Lowest level of a polyomino of 14 squares with free and hard walls

· · · A · ·
· · B C D E
· · F G H I
J K L M N ·

In the union of these 14 unit squares, a particle has the energy ∫|∇ψ|² + ∮αψ², so that ∂ψ/∂n + αψ = 0 on the boundary. Here α = ∞ (hard, ψ = 0) along the top of B; and α = 0 (free, or Neumann) on every other wall. Bound the lowest eigenvalue λ, in the continuum. Where is the coarse lower bound's slack?

Bounds are rounded outwards (lower ones down, upper ones up). Gaps come from the printed bounds.

Along a straight run of squares, the energy per unit probability is at least the lowest level of an interval with the same length and end coefficients.

direction | runs | length | α at the ends | level ≥
along x | A | 1 | 0, 0 | 0
along x | BCDE, FGHI | 4 | 0, 0 | 0
along x | JKLMN | 5 | 0, 0 | 0
along y | ACGM | 4 | 0, 0 | 0
along y | BFL | 3 | 0, ∞ | 0.2741
along y | DHN | 3 | 0, 0 | 0
along y | EI | 2 | 0, 0 | 0
along y | J, K | 1 | 0, 0 | 0

No square's two runs are cheaper than A's, so slicing gives only λ ≥ 0.

From above, try a piecewise bilinear ψ with these corner values:

 ·  ·  ·  5  3  ·  ·
 ·  ·  0  0  8 13 14
 ·  ·  8  9 11 13 14
20 19 15 13 14 14 14
20 19 17 15 14 14  ·

Summed over A to N, ∫|∇ψ|² = (154 + 436 + 402 + 96 + 6 + 192 + 88 + 34 + 4 + 6 + 64 + 48 + 10 + 0)/6 = 770/3 and ∫ψ² = (628 + 868 + 1956 + 4602 + 6564 + 4650 + 5014 + 6100 + 6808 + 13692 + 11056 + 8124 + 7060 + 7056)/36 = 42089/18. So λ ≤ 4620/42089 ≤ 0.1098.

Hersch's method gives each shared edge its own number p, and adds p∫ψ² over that edge to the energy on one side and −p∫ψ² on the other, which changes nothing in total. Each square then separates into intervals with these Robin coefficients at their ends (α at walls), and λ is at least the lowest square's level. The table gives each interval's two coefficients and its ground state, with rounded constants and coordinates measured within the square, and adds up the exact levels, each rounded down.

square | x ends: ground state | y ends: ground state | level ≥
A | (0, 0): 1 | (0.07, 0): cos(0.262(1−y)) | 0.0683
B | (0, −0.86): cosh(1.08x) | (−0.55, ∞): sin(1.11(1−y)) | −1.1725 + 1.2347 = 0.0622
C | (0.86, −0.2): cos(0.631x − 0.94) | (−0.25, −0.07): cosh(0.581(1−y) − 0.12) | 0.3980 − 0.3378 = 0.0602
D | (0.2, −0.08): cos(0.316x − 0.56) | (−0.03, 0): cosh(0.174(1−y)) | 0.0999 − 0.0304 = 0.0695
E | (0.08, 0): cos(0.279(1−x)) | (−0.01, 0): cosh(0.100(1−y)) | 0.0779 − 0.0101 = 0.0678
F | (0, −0.11): cosh(0.338x) | (−0.23, 0.55): cos(0.418y + 0.50) | −0.1142 + 0.1746 = 0.0604
G | (0.11, −0.13): cosh(0.186x + 0.68) | (−0.12, 0.25): cos(0.310y + 0.37) | −0.0346 + 0.0958 = 0.0612
H | (0.13, −0.06): cos(0.247x − 0.49) | (−0.03, 0.03): exp(−0.03y) | 0.0607 − 0.0009 = 0.0598
I | (0.06, 0): cos(0.243(1−x)) | (0, 0.01): cos(0.0998y) | 0.0588 + 0.0099 = 0.0687
J | (0, 0.07): cos(0.262x) | (0, 0): 1 | 0.0683
K | (−0.07, 0.15): cos(0.260x + 0.26) | (0, 0): 1 | 0.0676
L | (−0.15, 0.01): cosh(0.385(1−x) + 0.026) | (0, 0.23): cos(0.462y) | −0.1484 + 0.2134 = 0.0650
M | (−0.01, −0.04): cosh(0.225x − 0.045) | (0, 0.12): cos(0.340y) | −0.0505 + 0.1153 = 0.0648
N | (0.04, 0): cos(0.199(1−x)) | (0, 0.03): cos(0.172y) | 0.0394 + 0.0297 = 0.0691

Hence λ ≥ 0.0598, set by H. Subdividing tightens this. Each row below uses the optimal p on its grid for the lower bound, and Rayleigh–Ritz with piecewise biquadratic functions for the upper one. Graded parts grow as 1:3:5:… from both ends.

parts per side | numbers p | functions | lower | upper | gap/upper | time
1 | 18 | 74 | 0.0659 | 0.0976 | 32% | 8 ms
2 equal | 92 | 260 | 0.0746 | 0.0940 | 21% | 20 ms
4 graded | 408 | 968 | 0.0820 | 0.0907 | 9.6% | 50 ms
8 graded | 1712 | 3728 | 0.0857 | 0.0893 | 4.0% | 0.2 s
16 graded | 7008 | 14624 | 0.0872 | 0.0888 | 1.8% | 1.0 s

With undivided squares, the best p makes all 14 levels equal, and their Lagrange multipliers act as probabilities. On the best trial state the 14 inequalities have a total slack of 0.0888 − 0.0659 ≈ 0.023. The shares, uncertified, are:

square | multiplier | trial probability | slack
J | 11.6% | 14.0% | 0.1%
K | 10.1% | 11.7% | 2.0%
L | 8.1% | 8.8% | 0.6%
I | 8.7% | 8.6% | 0.2%
N | 8.2% | 8.6% | 0.2%
M | 7.8% | 8.2% | 0.3%
E | 8.6% | 8.2% | 0.3%
H | 7.8% | 7.6% | 1.6%
D | 7.3% | 6.3% | 5.1%
G | 6.3% | 6.1% | 2.9%
F | 5.2% | 5.2% | 3.6%
C | 4.5% | 3.3% | 39.2%
A | 4.5% | 2.2% | 28.4%
B | 1.3% | 1.2% | 15.5%